Local energies for the spin-1/2 XXZ model on a graph of five sites and five bonds

The bonds ⟨ij⟩ are 1–2, 2–3, 2–4, 2–5, 4–5. H = Σ J [Δ SᵢᶻSⱼᶻ − SᵢˣSⱼˣ − SᵢʸSⱼʸ], in the sector whose total Sᶻ is N below its maximum. Enclose the lowest eigenvalue E₀ for
  (a) N = 2; J = 4; Δ = 1
  (b) N = 2; J = 4 on 4–5 and 8 elsewhere; Δ = 0
  (c) N = 2; J = 8 on 1–2, 2–3 and 4 elsewhere; Δ = −1/2

Bounds are rounded outwards (lower ones down, upper ones up). Percentages come from the rounded numbers as printed.

(a) No off-diagonal element is positive, so by Perron–Frobenius some ground state is nonnegative and has every symmetry. Up to the site permutations (1 3) and (4 5), the amplitudes (with their weights) are ψ₁ on ↓↓↑↑↑ (2), ψ₂ on ↓↑↓↑↑ (1), ψ₃ on ↓↑↑↓↑ (4), ψ₄ on ↑↓↑↓↑ (2), ψ₅ on ↑↑↑↓↓ (1). The weight w counts the configurations that share an amplitude. H is symmetric for the squared norm Σ wψ², and ⟨H⟩ = Σ wψ(Hψ)/Σ wψ². On the amplitudes, H acts as
  (Hψ)₁ = −ψ₁ − 2ψ₂ − 4ψ₃
  (Hψ)₂ = −4ψ₁ + ψ₂
  (Hψ)₃ = −2ψ₁ − 3ψ₃ − 2ψ₄
  (Hψ)₄ = −4ψ₃ − 5ψ₄ − 2ψ₅
  (Hψ)₅ = −4ψ₄ + ψ₅
The row sums are −7, −3, −7, −11, −3, so E₀ ≥ −11 (Gershgorin).

For any positive ψ, the lowest level is a weighted average of the entry-by-entry ratios Hψ/ψ, as the overlap of ψ with that nonnegative ground state shows. So the least ratio is a lower bound (Barta), while ⟨H⟩ is an upper bound. ψ = (2, 1, 3, 6, 3) gives Hψ = (−16, −7, −25, −48, −21), with ratios of about −8, −7, −8.33, −8, −7. The least gives E₀ ≥ −25/3 ≥ −8.3334, and ⟨H⟩ = (−64 − 7 − 300 − 576 − 63)/(8 + 1 + 36 + 72 + 9) = −505/63 ≤ −8.0158.

ψ = (4, 2, 6, 11, 5) gives Hψ = (−32, −14, −48, −89, −39), with ratios of about −8, −7, −8, −8.09, −7.8. The least gives E₀ ≥ −89/11 ≥ −8.0910, and ⟨H⟩ = (−256 − 28 − 1152 − 1958 − 195)/(32 + 4 + 144 + 242 + 25) = −3589/447 ≤ −8.0290.

ψ = (23, 11, 35, 65, 29) gives Hψ = (−185, −81, −281, −523, −231), with ratios of about −8.04, −7.36, −8.03, −8.05, −7.97. The least gives E₀ ≥ −523/65 ≥ −8.0462, and ⟨H⟩ = (−8510 − 891 − 39340 − 67990 − 6699)/(1058 + 121 + 4900 + 8450 + 841) ≤ −8.0305.

Hence −8.0462 ≤ E₀ ≤ −8.0305, a gap of 0.31% of the trial energy's depth below the best unsymmetrized configuration (at −3). Numerically (uncertified) E₀ ≈ −8.0311, so the lower bound has 96% of the slack.

(b) Now
  (Hψ)₁ = −4ψ₂ − 8ψ₃
  (Hψ)₂ = −8ψ₁
  (Hψ)₃ = −4ψ₁ − 2ψ₃ − 4ψ₄
  (Hψ)₄ = −8ψ₃ − 2ψ₄ − 4ψ₅
  (Hψ)₅ = −8ψ₄
The row sums are −12, −8, −10, −14, −8, so E₀ ≥ −14.

ψ = (4, 3, 4, 5, 4) gives Hψ = (−44, −32, −44, −58, −40), with ratios of about −11, −10.67, −11, −11.6, −10. The least gives E₀ ≥ −58/5 = −11.6, and ⟨H⟩ = (−352 − 96 − 704 − 580 − 160)/(32 + 9 + 64 + 50 + 16) = −1892/171 ≤ −11.0643.

ψ = (14, 11, 14, 18, 13) gives Hψ = (−156, −112, −156, −200, −144), with ratios of about −11.14, −10.18, −11.14, −11.11, −11.08. The least gives E₀ ≥ −78/7 ≥ −11.1429, and ⟨H⟩ = (−4368 − 1232 − 8736 − 7200 − 1872)/(392 + 121 + 784 + 648 + 169) = −1672/151 ≤ −11.0728.

ψ = (47, 34, 48, 62, 45) gives Hψ = (−520, −376, −532, −688, −496), with ratios of about −11.06, −11.06, −11.08, −11.10, −11.02. The least gives E₀ ≥ −344/31 ≥ −11.0968, and ⟨H⟩ = (−48880 − 12784 − 102144 − 85312 − 22320)/(4418 + 1156 + 9216 + 7688 + 2025) ≤ −11.0778.

Hence −11.0968 ≤ E₀ ≤ −11.0778, a gap of 0.17% of the trial energy's depth below the best unsymmetrized configuration (at 0). Numerically E₀ ≈ −11.0779, so the lower bound has over 99% of the slack.

(c) Now
  (Hψ)₁ = (1/2)ψ₁ − 4ψ₂ − 4ψ₃
  (Hψ)₂ = −8ψ₁ + (1/2)ψ₂
  (Hψ)₃ = −2ψ₁ − (3/2)ψ₃ − 4ψ₄
  (Hψ)₄ = −8ψ₃ + (1/2)ψ₄ − 2ψ₅
  (Hψ)₅ = −4ψ₄ − (3/2)ψ₅
The row sums are −15/2, −15/2, −15/2, −19/2, −11/2, so E₀ ≥ −19/2.

ψ = (5, 5, 5, 6, 4) gives Hψ = (−75/2, −75/2, −83/2, −45, −30), with ratios −7.5, −7.5, −8.3, −7.5, −7.5. The least gives E₀ ≥ −83/10 = −8.3, and ⟨H⟩ = (−375 − 375/2 − 830 − 540 − 120)/(50 + 25 + 100 + 72 + 16) = −4105/526 ≤ −7.8041.

ψ = (14, 14, 15, 17, 11) gives Hψ = (−109, −105, −237/2, −267/2, −169/2), with ratios of about −7.79, −7.5, −7.9, −7.85, −7.68. The least gives E₀ ≥ −79/10 = −7.9, and ⟨H⟩ = (−3052 − 1470 − 7110 − 4539 − 1859/2)/(392 + 196 + 900 + 578 + 121) ≤ −7.8191.

ψ = (54, 52, 60, 68, 43) gives Hψ = (−421, −406, −470, −532, −673/2), with ratios of about −7.80, −7.81, −7.83, −7.82, −7.83. The least gives E₀ ≥ −47/6 ≥ −7.8334, and ⟨H⟩ = (−45468 − 21112 − 112800 − 72352 − 28939/2)/(5832 + 2704 + 14400 + 9248 + 1849) ≤ −7.8218.

Hence −7.8334 ≤ E₀ ≤ −7.8218, a gap of 0.18% of the trial energy's depth below the best unsymmetrized configuration (at −3/2). Numerically E₀ ≈ −7.8219, so the lower bound has over 99% of the slack.